Band bottom of a rhombohedral array of quantum dots with space group R3̄m

A particle in the infinite continuum has H = −∇²/(4π²) + V. The cell is spanned by two unit vectors 120° apart and a perpendicular one of length 2, with extra translations (2/3, 1/3, 1/3) and (1/3, 2/3, 2/3). With centres in fractional coordinates, V = −0.8 in balls of radius 0.2 centred at (0, 0, 0.2) and (0, 0, 0.8); and V = 0 elsewhere. Bound its least energy E₀.

Bounds are rounded outwards (lower ones down, upper ones up), and each term in a sum's upper bound is rounded up. Percentage widths come from the printed numbers.

The balls fill f = 6×(4π/3)×0.2³/(2×√3/2) ≈ 0.116083 of the cell. So ⟨V⟩ ≈ −0.09287, its variance is σ² ≈ 0.06567, and −0.8 ≤ E₀ ≤ −0.0928. Wave vectors are listed in the reciprocal basis, so exp(2πi G·r) is periodic for integers G = (h, j, l) with j + l − h divisible by 3, and |G|² = (4/3)[h² + hj + j² + 0.1875l²]. The ground state is periodic, and every wave but the constant has kinetic energy t = |G|² ≥ 19/12. Temple's bound is ⟨V⟩ − σ²/(19/12 − 0.8 − ⟨V⟩) ≥ −0.1679. Capping all those t at 19/12 lowers H to 19/12 + V minus 19/12 times the projector on the constant. So E is a lower bound if 19/12 + V − E is positive, with harmonic mean at least 19/12. At E = −0.1565 that mean is 1/(0.116083/(19/12 − 0.6435) + 0.883917/(19/12 + 0.1565)) ≈ 1.58338.

The Fourier coefficients are V(G) = V f F S, where F = 3(sin x − x cos x)/x³ at x = 2π|G| × radius, and S is the mean of exp(−2πi G·r) over the centres. Let w sum |V(G)|² over a set of equivalent G, so that by Parseval the w total σ². Off the constant, H ≥ t − 0.8, so by the Schur complement any E below 47/60 with Σ w/(t − 0.8 − E) ≤ ⟨V⟩ − E is a lower bound. Try E = −0.1175, with F and w calculated from unrounded values:

G | count | t | x | F | S | w | w/(t − 0.6825) ≤
(1, 0, 1) | 6 | 19/12 | 1.58 | 0.771 | 0.309 | 0.00294 | 0.00327
(0, 0, 3) | 2 | 2.25 | 1.88 | 0.687 | −0.809 | 0.005327 | 0.00340
(0, 1, 2) | 6 | 7/3 | 1.92 | 0.677 | −0.809 | 0.015516 | 0.00940
(1, 1, 0) | 6 | 4 | 2.51 | 0.495 | 1 | 0.01269 | 0.00383
(1, 0, 4) | 6 | 16/3 | 2.90 | 0.375 | 0.309 | 0.000695 | 0.00015
(0, 2, 1) | 6 | 67/12 | 2.97 | 0.355 | 0.309 | 0.000622 | 0.00013
(1, 1, 3) | 12 | 6.25 | 3.14 | 0.304 | −0.809 | 0.006258 | 0.00113
(2, 0, 2) | 6 | 19/3 | 3.16 | 0.298 | −0.809 | 0.00301 | 0.00054

The remaining 0.0186, or 28% of σ², has t ≥ 91/12 and adds at most 0.00270. The total, 0.02455, is under ⟨V⟩ − E ≥ 0.02463, so E₀ ≥ −0.1175, which beats −0.1565.

In real space, cut out a ball of radius 0.296 around each dot, with a free (Neumann) wall, which can only lower the energy. These don't overlap, and H ≥ 0 between them. At E = −0.2653 the radial solution sin(qr)/r has q ≈ 4.594, no node, and u′/u ≈ −1.493 at r = 0.2. The outer solution, with decay rate 3.236 and no slope at the wall, has the lower value −1.494 there. Joined, they make a positive u with Hu ≥ Eu, so E₀ ≥ −0.2653, which is no better than −0.1175.

Now keep all waves below t = Λ, and write [g] for a function's matrix in them. Schur's bound subtracts ([V²] − [V]²)/(Λ − 0.8 − E) from [V]. Capping the kinetic energy at Λ replaces [V] by [1/(Λ + V − E)]⁻¹ − Λ + E, since a positive g is at least [1/g]⁻¹. Either way, E is a lower bound if t plus that matrix has no eigenvalue below E.

waves | Λ | Ritz (upper) | Schur | capped | width/(⟨V⟩ − E₀) | time
1 | 19/12 | −0.092 | −0.163 | −0.157 | 336% | 3 ms
15 | 4 | −0.104 | −0.121 | −0.120 | 83% | 3 ms
51 | 91/12 | −0.1112 | −0.1148 | −0.1146 | 18% | 7 ms
155 | 16 | −0.1118 | −0.1131 | −0.1131 | 6.7% | 27 ms
391 | 30.25 | −0.11217 | −0.11260 | −0.11259 | 2.2% | 0.2 s
999 | 667/12 | −0.11224 | −0.11242 | −0.11242 | 0.93% | 2.1 s

So −0.11242 ≤ E₀ ≤ −0.11224. The table's percentages take ⟨V⟩ − E₀ as 0.01937. From 155 waves on, the width falls about as Λ^−1.6. The Ritz state has kinetic energy 0.023, and 17% of its weight in the balls, which fill 12%.

Second-order perturbation theory has Σw/t ≈ 0.00186 + 0.00237 + 0.00665 + 0.00317 + 0.00013 + 0.00011 + 0.00100 + 0.00048, plus at most 0.00246. Its energy, in [−0.1111, −0.1086], is provably too high.

At other strengths:

V scaled by | ⟨V⟩ | capped, one wave | E₀ from 391 waves
−1 | 0.0929 | 0.0633 | [0.07845, 0.07873]
0.25 | −0.0232 | −0.0261 | [−0.02431, −0.02428]
1 | −0.0929 | −0.1565 | [−0.11259, −0.11217]
4 | −0.3715 | −1.9226 | [−0.875, −0.862]